A donor in a parabolic well and a parallel magnetic field

The confinement has ω_x = 0.5, and B = 2 lies along z. In effective atomic units and without spin, H = ½(p + A)² + 0.125x² − 1/r, with A = (0, 2x, 0). Enclose E, the second level with even parity under (x, y) → (−x, −y) and even parity under z → −z, in the 3D continuum.

Bounds, including intermediate ones, are rounded outwards (lower ones down, upper ones up). Gaps and percentages come from the printed numbers.

Expanded, H = H₀ − 1/r with H₀ = ½p² + 2.125x² + 2x p_y. Its normal modes have Ω⁴ − 4.25Ω² = 0, or Ω = 0 and 2.062, and motion along z is free. So its spectrum in the sector starts at E₀ ≈ 1.031.

Giving 0.027p² to the attraction puts its level n = 2 at −0.125/0.054. Then H₀ − 0.027p² has Ω⁴ − 4.0205Ω² = 0, or Ω = 0 and 2.005, so it's at least 1.0025. Together, E ≥ −1.3124.

To prove E ≥ ε, show that H − ε has at most one negative eigenvalue. For a share t of the kinetic energy, write H − ε = [t(p² + λ²)/2 − 1/r] + W. The bracket is diagonal in the Sturmians, which are Coulomb functions with the common exponent λ and ⟨1/r⟩ = 1. Its entries are tλn − 1, with n = radial nodes + ℓ + 1, so only the first few are negative. If W ≥ 0, then W ≥ WP(PWP)⁻¹PW for any projector P (Aronszajn), and with P on a few Sturmians that leaves a finite matrix. For one function φ, with w = ⟨s, Wφ⟩ on each Sturmian s, the determinant changes sign, so that one negative eigenvalue is lifted, if ⟨φ, Wφ⟩ + Σw²/(tλn − 1) < 0. Sturmians left out of a table have w = 0.

Take t = 0.053, λ = 7 and ε = −0.3. Then H₀ − 0.0265p² has Ω⁴ − 4.025Ω² = 0, or Ω = 0 and 2.006, so it's at least 1.0030. That is at least ε + tλ²/2 = 0.9985, so W ≥ 0. For the single Sturmian φ with nℓ, m = 2s, 0,
  Wφ = [13.258/r − 24.2 + 2.125x² + 2x p_y]φ.
The table has each operator's element between s and φ at λ = 1. By scaling, w is their sum with the weights −24.2/7 ≈ −3.4571, 2.125/7³ ≈ 0.0061953 and 2/7 ≈ 0.28571, plus 13.258 for s = φ.
s (nℓ, m) | overlap | x² | x p_y | w | tλn − 1 | w²/(tλn − 1)
1s, 0 | −√2/2 | −3√2/2 | 0 | 2.431 | −0.629 | −9.395
2s, 0 | 2 | 7 | 0 | 6.387 | −0.258 | −158.1
3s, 0 | −√6/2 | −4√6 | 0 | 4.173 | 0.113 | 154.1
3d, 2 | 0 | −15√2/4 | −√2/2 | −0.2349 | 0.113 | 0.4883
3d, 0 | 0 | 5√3/2 | 0 | 0.02683 | 0.113 | 0.0064
3d, −2 | 0 | −15√2/4 | √2/2 | 0.1692 | 0.113 | 0.2534
4s, 0 | 0 | 9√2/2 | 0 | 0.03943 | 0.484 | 0.0032
4d, 2 | 0 | 3√3 | √3/2 | 0.2796 | 0.484 | 0.1615
4d, 0 | 0 | −3√2 | 0 | −0.02628 | 0.484 | 0.0014
4d, −2 | 0 | 3√3 | −√3/2 | −0.2152 | 0.484 | 0.09568
5s, 0 | 0 | −√10/2 | 0 | −0.009796 | 0.855 | 1.1e-4
5d, 2 | 0 | −√42/4 | 0 | −0.01004 | 0.855 | 1.2e-4
5d, 0 | 0 | √7/2 | 0 | 0.008196 | 0.855 | 7.9e-5
5d, −2 | 0 | −√42/4 | 0 | −0.01004 | 0.855 | 1.2e-4
The last column and ⟨φ, Wφ⟩ = 6.387 add up to −6.0 < 0. That lifts one of the two negative eigenvalues, so E ≥ −0.3.

Now P takes all Sturmians with n ≤ N. The upper bound is Rayleigh–Ritz's in the same shells, with its own λ, and both are checked in interval arithmetic.
N | functions | λ | t | lower | upper | gap/binding | seconds, given λ
2 | 2 | 6.5 | 0.052 | −0.10 | 3.9 | 11 | 0.01
3 | 6 | 5 | 0.054 | 0.32 | 1.50 | 3.1 | 0.01
5 | 19 | 5 | 0.042 | 0.48 | 0.96 | 1.3 | 0.02
7 | 44 | 4 | 0.053 | 0.579 | 0.77 | 0.50 | 0.02
10 | 110 | 4 | 0.049 | 0.599 | 0.683 | 0.22 | 0.05
14 | 280 | 4 | 0.046 | 0.630 | 0.656 | 0.069 | 0.2
17 | 489 | 4 | 0.045 | 0.6449 | 0.6521 | 0.019 | 0.8
With E₀ ≈ 1.03078, the binding energy obeys 0.3786 ≤ E₀ − E ≤ 0.3859, and relative gaps use its lower end. The earlier lower bounds fall short of the best upper one by 519% (shared kinetic energy) and 251% (one-function projection).

Keeping only the lowest angular momenta, at N = 14 and the same λ, with t searched afresh:
max ℓ | its weight in ψ at N = 17 (uncertified) | lower | upper
0 | 0.2438 | none found | 3.080
2 | 0.5265 | 0.20 | 1.07
4 | 0.1673 | 0.579 | 0.79
6 | 0.0460 | 0.602 | 0.702
8 | 0.0123 | 0.614 | 0.672

The best Ritz function's moments (uncertified) are ⟨1/r⟩ ≈ 0.530, ⟨x²⟩ ≈ 0.733, ⟨y²⟩ ≈ 2.50, ⟨z²⟩ ≈ 1.97 and ⟨L_z⟩ ≈ −0.740.

Other levels, bounded the same way:
sector | level | lower | upper | level − E ≥ | ≤
odd m, even in z | 1 | 0.4873 | 0.4926 | −0.1648 | −0.1523
even m, even in z | 1 | 0.01722 | 0.01779 | −0.63488 | −0.62711